Ising model on the lattice of corner-sharing octahedra, with J₁, W₁, W₂ and h

The infinite lattice of corner-sharing octahedra consists of the integer points (x, y, z) with exactly one odd coordinate, with metric R² = x² + y² + z². Each site has a spin σ = ±1, and H = Σ J σᵢσⱼ + Σ W σᵢσⱼσₖ − Σ h σᵢ, counting each pair once, with couplings labelled by symmetry class. W₁ acts on every image of the equilateral triangle (1,0,0), (0,1,0), (0,0,1) (8/3 per site). W₂ acts on every image of the right triangle (−1,0,0), (1,0,0), (0,1,0) (4 per site).

class | R² | example | pairs per site
1 | 2 | (1,0,0) to (0,1,0) | 4

Bound the ground-state energy per site, E₀, for (J₁, W₁, W₂, h) = (4, 1, 1, 42), (3, 1, 1, 1) and (−10, 2, −1, 1).

With spatial averages M = ⟨σ⟩, C = ⟨σᵢσⱼ⟩ and T = ⟨σᵢσⱼσₖ⟩, the energy per site is E = 4J₁C₁ + (8/3)W₁T₁ + 4W₂T₂ − hM. An inequality that holds in every state of a small cluster can be averaged over all the cluster's symmetry images. That makes it a linear constraint on these moments in any configuration, periodic or not. Below, a, b, c, … are the values on a cluster's sites, in order, and brackets give the classes of their pairs. Each step adds a constraint that the last optimum violates, and minimizes E again. The steps were picked from a wider search, with the final certificate known.

For (4, 1, 1, 42), E = −42M + 16C₁ + (8/3)T₁ + 4T₂. Term by term, E ≥ −194/3 at the moments (M, C₁, T₁, T₂) = (1, −1, −1, −1).
On the pair a (1,0,0), b (0,1,0) [in class 1], L₁ = ⟨(1−a)(1−b)⟩ = 1 − 2M + C₁ ≥ 0. It was −2 at the last optimum; now linear programming gives E ≥ −98/3 at (1, 1, −1, −1).
On the right triangle a (−1,0,0), b (1,0,0), c (0,1,0), add these lines, whose means follow the arrows:
  −(a + b) → −2M
  −(ac + bc) → −2C₁
  2abc → 2T₂
Over 2³ states the least sum is −2, so L₂ = 1 − M − C₁ + T₂ ≥ 0. It was −2; now E ≥ −26 at (1/3, −1/3, −1, −1).
On the tetrahedron a (−1,0,0), b (1,0,0), c (0,1,0), d (0,0,1), add:
  a + b → 2M
  2cd + ac + ad + bc + bd → 6C₁
  acd + bcd → 2T₁
  2(abc + abd) → 4T₂
Over 2⁴ states the least sum is −2, so L₃ = 1 + M + 3C₁ + T₁ + 2T₂ ≥ 0. It was −8/3; now E ≥ −998/39 at (7/13, 1/13, −1, −5/13).
On (1,0,0), (0,1,0), (0,0,1), add:
  −(a + b + c) → −3M
  −(ab + ac + bc) → −3C₁
  3abc → 3T₁
Over 2³ states the least sum is −3, so L₄ = 1 − M − C₁ + T₁ ≥ 0. It was −8/13; now E ≥ −73/3 at (1/2, 0, −1/2, −1/2).
On a (0,−1,0), b (−1,0,0), c (1,0,0), d (0,1,0), e (0,0,1), add:
  −(a + b + c + d) → −4M
  ab + ac + bd + cd → 4C₁
  abe + ace + bde + cde → 4T₁
  2(ade + bce) + abc + abd + acd + bcd → 8T₂
Over 2⁵ states the least sum is −4, so L₅ = 1 − M + C₁ + T₁ + 2T₂ ≥ 0. It was −1; now E ≥ −70/3 at (3/5, 1/5, −1/5, −1/5).
On the regular octahedron a (0,0,−1), b (0,−1,0), c (−1,0,0), d (1,0,0), e (0,1,0), f (0,0,1), add:
  −2(a + b + c + d + e + f) → −12M
  abc + abd + ace + ade + bcf + bdf + cef + def → 8T₁
  abe + abf + acd + acf + adf + aef + bcd + bce + bde + bef + cde + cdf → 12T₂
Over 2⁶ states the least sum is −8, so L₆ = 2 − 3M + 2T₁ + 3T₂ ≥ 0. It was −4/5; now E ≥ −68/3 at (2/3, 1/3, 0, 0).
The certificate is E + 68/3 = (37/2)L₁ + (3/2)L₂ + L₄ + (5/6)L₆, in which no term is negative. From above, a search of periodic cells suggests σ = −1 only at (0,0,1), with periods (2,2,0), (2,0,2), (0,2,2) (6-site cell). Per cell 8 of 24 pairs are antiparallel, which matches the optimum, so E₀ = −68/3.
Relative to the ordering energy (a uniformly random configuration’s energy minus this one’s), 68/3, the gap went 185%, 44%, 15%, 13%, 7.4%, 2.9%, 0, and dropping one constraint reopens it to 150% (L₁), 8.8% (L₂), 8.8% (L₄) or 2.9% (L₆). For general couplings the multipliers are (8J₁ − 8W₁ − 12W₂ + 5h)/12 on L₁, (4W₂ + h − 8J₁ − 8W₁)/4 on L₂, (8W₁ + h − 8J₁ − 12W₂)/6 on L₄ and (8J₁ + 8W₁ + 12W₂ − h)/12 on L₆. Varying h alone, the proof holds for 36 ≤ h ≤ 52. Below 36 the structure is beaten by σ = −1 only where y ≡ 1 mod 2 (3-site cell), with moments (1/3, −1/3, −1, 1/3). Above 52 it is beaten by σ = +1 everywhere, with moments (1, 1, 1, 1).

For (3, 1, 1, 1), E = −M + 12C₁ + (8/3)T₁ + 4T₂. With L₁ to L₆, E ≥ −8 at (0, −1, 0, 1).
On (1,0,0), (0,1,0), (0,0,1) [all pairs in class 1], ⟨(a+b+c)²⟩ = 3 + 6C₁ ≥ 1, as the sum is odd, so L₇ = 1 + 3C₁ ≥ 0. It was −2; now E ≥ −17/3 at (1/3, −1/3, −1, 1/3).
The certificate is E + 17/3 = (1/2)L₃ + (3/2)L₅ + 3L₇ + (2/3)(1 + T₁). Take σ = −1 only where y ≡ 1 mod 2 (3-site cell). Per cell 8 of 12 pairs are antiparallel, which matches the optimum, so E₀ = −17/3.
Relative to the ordering energy, 17/3, the gap went 41%, 0, and dropping one constraint reopens it to 24% (L₃) or 41% (L₇). Dropping just L₅ costs nothing. As T₂ = 1/3 + (1/4)L₃ + (1/4)L₅ − (1/3)L₇ − (1/2)(1 + T₁), any configuration within ε of E₀ has 1/3 − (3/4)ε ≤ T₂ ≤ 1/3 + (1/2)ε.

For (−10, 2, −1, 1), E = −M − 40C₁ + (16/3)T₁ − 4T₂. With L₁ to L₇, E ≥ −145/3 at (−1, 1, −1, 1).
On the sites of L₂, add:
  a + b → 2M
  −(ac + bc) → −2C₁
  −2abc → −2T₂
Over 2³ states the least sum is −2, so L₈ = 1 + M − C₁ − T₂ ≥ 0. It was −2; now E ≥ −121/3 at (−1, 1, −1, −1).
The certificate is E + 121/3 = 5L₄ + 4L₈ + 31(1 − C₁) + (1/3)(1 + T₁). Take σ = −1 everywhere. Per cell 0 of 12 pairs are antiparallel, which matches the optimum, so E₀ = −121/3.
Relative to the ordering energy, 121/3, the gap went 20%, 0, and dropping one constraint reopens it to 25% (L₄) or 20% (L₈). For general couplings the multipliers are h − 4W₂ on L₄, −4W₂ on L₈, 8W₂ − 4J₁ − h on (1 − C₁) and (8W₁ + 12W₂ − 3h)/3 on (1 + T₁). Varying W₁ alone, the proof holds for W₁ ≥ 15/8. Below 15/8 the structure is beaten by σ = +1 everywhere, with moments (1, 1, 1, 1).

The searches whose results were kept took 0.9 s.